Certifying the spin gap of a C₉H₉ radical with one square in the Hubbard model

The molecule is C₉H₉, with the SMILES [CH2]C1=CC(=CC=C)C1=C. Its nine carbons, numbered in that order, have one π orbital each, and the nine bonds are 1–2–…–7, 8–9, 2–8 and 4–8. The Hamiltonian is H = −t Σ hᵢⱼ + U Σ nᵢ↑nᵢ↓, where hᵢⱼ = Σσ (c†ᵢσ cⱼσ + h.c.) hops along a bond. Here t = 1 and U = 2, so energies are in units of t.

For nine π electrons in this finite lattice model, E(S) is the lowest energy with total spin S. Which spin lies lowest, and by how much?

Bounds are rounded outwards (lower ones down, upper ones up). Gaps and percentages come from the rounded numbers.

The Hückel levels are ±2.362, ±1.508, ±0.826, ±0.680 and 0, so nine free electrons leave an open shell, with one in the orbital at 0. That level is spanned by |1⟩ − |3⟩ + |5⟩ − |7⟩. Atoms 1, 3, 5, 7 and 8 form one sublattice, against four in the other, so Lieb's theorem gives S = 1/2, but not the size of the gap. The table has the first four of the five possible spins.

S | multiplets | free electrons | E(S) ≤ (numerical eigenvector)
1/2 | 8,820 | −10.75 | −7.147
3/2 | 5,760 | −9.39 | −6.291
5/2 | 1,215 | −7.74 | −5.228
7/2 | 80 | −4.72 | −3.261

The trial states suggest Δ = E(3/2) − E(1/2) ≈ 0.856, but a positive lower bound on Δ needs a lower bound on E(3/2) above −7.147. We minimize ⟨H⟩ over moments for which ⟨A†B⟩ is a positive semidefinite matrix, and verify the dual solution in interval arithmetic. The sector enters as ⟨A†Z⟩ = 0 for Z = Σnᵢ − 9 and the total Sᶻ − S and S⁺, which annihilate a multiplet's top state. Moments are averaged over particle–hole conjugation. Rung 0 draws A and B from 1, cᵢσ, nᵢ, nᵢ↑nᵢ↓, cᵢ↑cᵢ↓ and the spins Sᵢ, and each later rung adds a family, all together with adjoints, spin-rotated images and i ↔ j.

rung | added | moments | seconds | E(1/2) ≥ | E(3/2) ≥ | Δ ≥ | Δ ≤
0 | – | 306 and 306 | 0.3 | −10.753 | −9.394 | −2.247 | 4.462
1 | nᵢ↓cᵢ↑ on the 9 atoms | 414 and 414 | 0.5 | −7.516 | −6.742 | 0.405 | 1.225
2 | Sᶻᵢcⱼ↑ + S⁻ᵢcⱼ↓ on the 9 bonds | 822 and 822 | 2.4 | −7.296 | −6.478 | 0.669 | 1.005
3 | Sᶻᵢcₖ↑ + S⁻ᵢcₖ↓ on the 10 pairs i, k two bonds apart | 1574 and 1574 | 10 | −7.236 | −6.449 | 0.698 | 0.945
4 | nᵢcⱼ↑ on the 9 bonds | 2386 and 2386 | 32 | −7.226 | −6.416 | 0.731 | 0.935
5 | c†c and cc on all 36 pairs (the D, Q and G conditions) | 4338 and 4338 | 122 | −7.198 | −6.341 | 0.806 | 0.907

Rung 1 is the first to prove Δ > 0, and the last bracket is 12% as wide as the expected gap. For the other spins, rung 1 without the condition on S⁺ gives E(S) ≥ −5.483 for all S ≥ 5/2. So the ground state is a doublet, and these bounds put every other spin at least 0.806 higher. The differences of each rung's two lower bounds, 0.774, 0.818, 0.787, 0.810 and 0.857 from rung 1 on, are only estimates. At rung 3, a rotation-invariant mixture with only ⟨S²⟩ ≥ 15/4 has 764 moments and gives E(3/2) ≥ −7.259, a loss of 0.810. Keeping Sᶻ = 3/2 but dropping the condition on S⁺ gives −6.450, a loss of 0.001.

Some uncertified moments at rung 5, beside the trial states', are:

moment | S = 1/2, optimum | S = 1/2, trial | S = 3/2, optimum | S = 3/2, trial
⟨Sᶻ₁⟩ | 0.170 | 0.170 | 0.201 | 0.191
⟨Sᶻ₂⟩ | −0.049 | −0.051 | −0.024 | −0.035
⟨Sᶻ₃⟩ | 0.167 | 0.173 | 0.331 | 0.340
⟨Sᶻ₄⟩ | −0.051 | −0.058 | 0.042 | 0.023
⟨Sᶻ₅⟩ | 0.157 | 0.168 | 0.173 | 0.184
⟨Sᶻ₆⟩ | −0.053 | −0.055 | −0.016 | −0.033
⟨Sᶻ₇⟩ | 0.170 | 0.168 | 0.242 | 0.239
⟨Sᶻ₈⟩ | 0.024 | 0.024 | 0.182 | 0.195
⟨h₁₂⟩ | 1.423 | 1.444 | 1.320 | 1.365
⟨h₂₃⟩ | 0.906 | 0.903 | 0.822 | 0.801
⟨h₂₈⟩ | 0.634 | 0.620 | 0.756 | 0.757
⟨h₃₄⟩ | 1.065 | 1.082 | 0.693 | 0.702
⟨h₄₅⟩ | 1.172 | 1.174 | 0.998 | 0.997
⟨h₄₈⟩ | 0.670 | 0.657 | 1.022 | 1.052
⟨h₅₆⟩ | 1.040 | 1.025 | 1.157 | 1.151
⟨h₆₇⟩ | 1.467 | 1.492 | 1.278 | 1.324
electrons per orbital at −0.826 | 1.876 | 1.884 | 1.695 | 1.708
electrons per orbital at −0.680 | 1.855 | 1.866 | 1.195 | 1.182
electrons per orbital at 0.000 | 1.000 | 1.000 | 1.000 | 1.000
electrons per orbital at 0.680 | 0.145 | 0.134 | 0.805 | 0.818
electrons per orbital at 0.826 | 0.124 | 0.116 | 0.305 | 0.292

For other values of U the first rungs give these lower bounds on Δ.

U | E(1/2) ≤ | E(3/2) ≤ | difference | rung 1 | rung 2 | rung 3 | rung 4
1 | −8.757 | −7.669 | 1.088 | 0.862 | 0.988 | 1.004 | 1.030
4 | −4.934 | −4.391 | 0.543 | −0.132 | 0.276 | 0.344 | 0.370
8 | −2.856 | −2.580 | 0.276 | −0.344 | 0.041 | 0.146 | 0.158
16 | −1.499 | −1.366 | 0.133 | −0.258 | −0.010 | 0.075 | 0.078